The best order of 5 unequal ions in a linear harmonic trap

5 classical particles move on the x axis: 3 of kind A (charge q = 1, trap energy 2x²) and 2 of kind B (charge q = 3, trap energy 1.5x²). A pair at distance r adds qq′/r. Find the order in the ground state, and enclose its energy E₀.

Bounds, including the cost of other orders, are rounded outwards (lower ones down, upper ones up), and the closest rival's energy down and its slack up. Percentages come from the printed bounds.

Clusters first. Write each trap energy as kx²/2. The k total 18, so Lagrange's identity bounds the trap energy below by Σ_pairs kk′r²/36, and each pair can be minimized alone.
pair | number | energy | best r | minimum
AA | 3 | (4/9)r² + 1/r | 1.04 | 1.4422
AB | 6 | (1/3)r² + 3/r | 1.651 | 2.7257
BB | 1 | (1/4)r² + 9/r | 2.621 | 5.1512
So E₀ ≥ 25.83. The sum of a triple's three such pair energies has the minimum (certified as below) AAA 4.827 (×1), AAB 7.300 (×6), BAB 10.744 (×3). Each pair lies in 3 triples, and dividing the total by 3 gives E₀ ≥ 26.95. The 5 clusters of 4, divided by 3, give 27.79.

In a fixed order each pair energy is convex in x′ − x, so it lies above its tangent at trial positions, a constant force qq′/r². The particles then decouple. With G the net force on one from the others, minimizing kx²/2 − Gx gives E ≥ E_trial − Σ (kx − G)²/(2k) for that whole order. Take BAAAB at −1.7, −0.6, 0, 0.6, 1.7. For each later particle, a row gives the distance, the pair energy and the force on that particle.
B₁ | 1.1, 2.727, 2.479 | 1.7, 1.765, 1.038 | 2.3, 1.304, 0.567 | 3.4, 2.647, 0.779
A₂ | 0.6, 1.667, 2.778 | 1.2, 0.833, 0.694 | 2.3, 1.304, 0.567
A₃ | 0.6, 1.667, 2.778 | 1.7, 1.765, 1.038
A₄ | 1.1, 2.727, 2.479
particle | G | kx | slack
B₁ | −4.863 | −5.1 | 0.0094
A₂ | −1.56 | −2.4 | 0.088
A₃ | 0 | 0 | 0
A₄ | 1.56 | 2.4 | 0.088
B₅ | 4.863 | 5.1 | 0.0094
The rows' pair energies sum to 8.443 + 3.804 + 3.432 + 2.727, and the trap adds 10.110. The minimum for BAAAB is therefore in [28.32, 28.52].

trial for BAAAB | lower | upper | gap/E₀
equal spacing 0.8 from −1.6, matched to the equilibrium | 20.5 | 30.0 | 33%
equilibrium rounded to 0.1 | 28.32 | 28.52 | 0.70%
equilibrium rounded to 0.01 | 28.4645 | 28.4679 | 0.012%
equilibrium rounded to 0.001 | 28.467334 | 28.467372 | 0.00013%
Measured from the final upper bound, the cluster bounds leave 9.3%, 5.3% and 2.4%.

The closest rival, ABAAB, taken at −1.5, −0.7, 0.1, 0.6, 1.8, has the unbalanced forces 0.42, −1.115, −0.36, 1.519, −0.563, so it can't go below its energy less its slack, 32.517 − 0.587 = 31.93. Certifying all 6 orders (up to reflection) at their equilibria, in interval arithmetic, took under 0.01 s.
rank | order | spacings | E, at least
1 | BAAAB | 1.10, 0.55, 0.55, 1.10 | 28.467365
2 | ABAAB | 0.77, 0.83, 0.55, 1.11 | 32.44
3 | AAABB | 0.57, 0.52, 0.82, 1.36 | 32.95
4 | AABAB | 0.57, 0.75, 0.79, 1.11 | 33.71
5 | ABABA | 0.75, 0.84, 0.84, 0.75 | 36.77
6 | AABBA | 0.55, 0.72, 1.12, 0.73 | 38.48
The first equilibrium's energy is at most 28.467366. So 28.467365 ≤ E₀ ≤ 28.467366, and the ground state is BAAAB. Any inequivalent order costs at least 3.9 more, about 14% of E₀.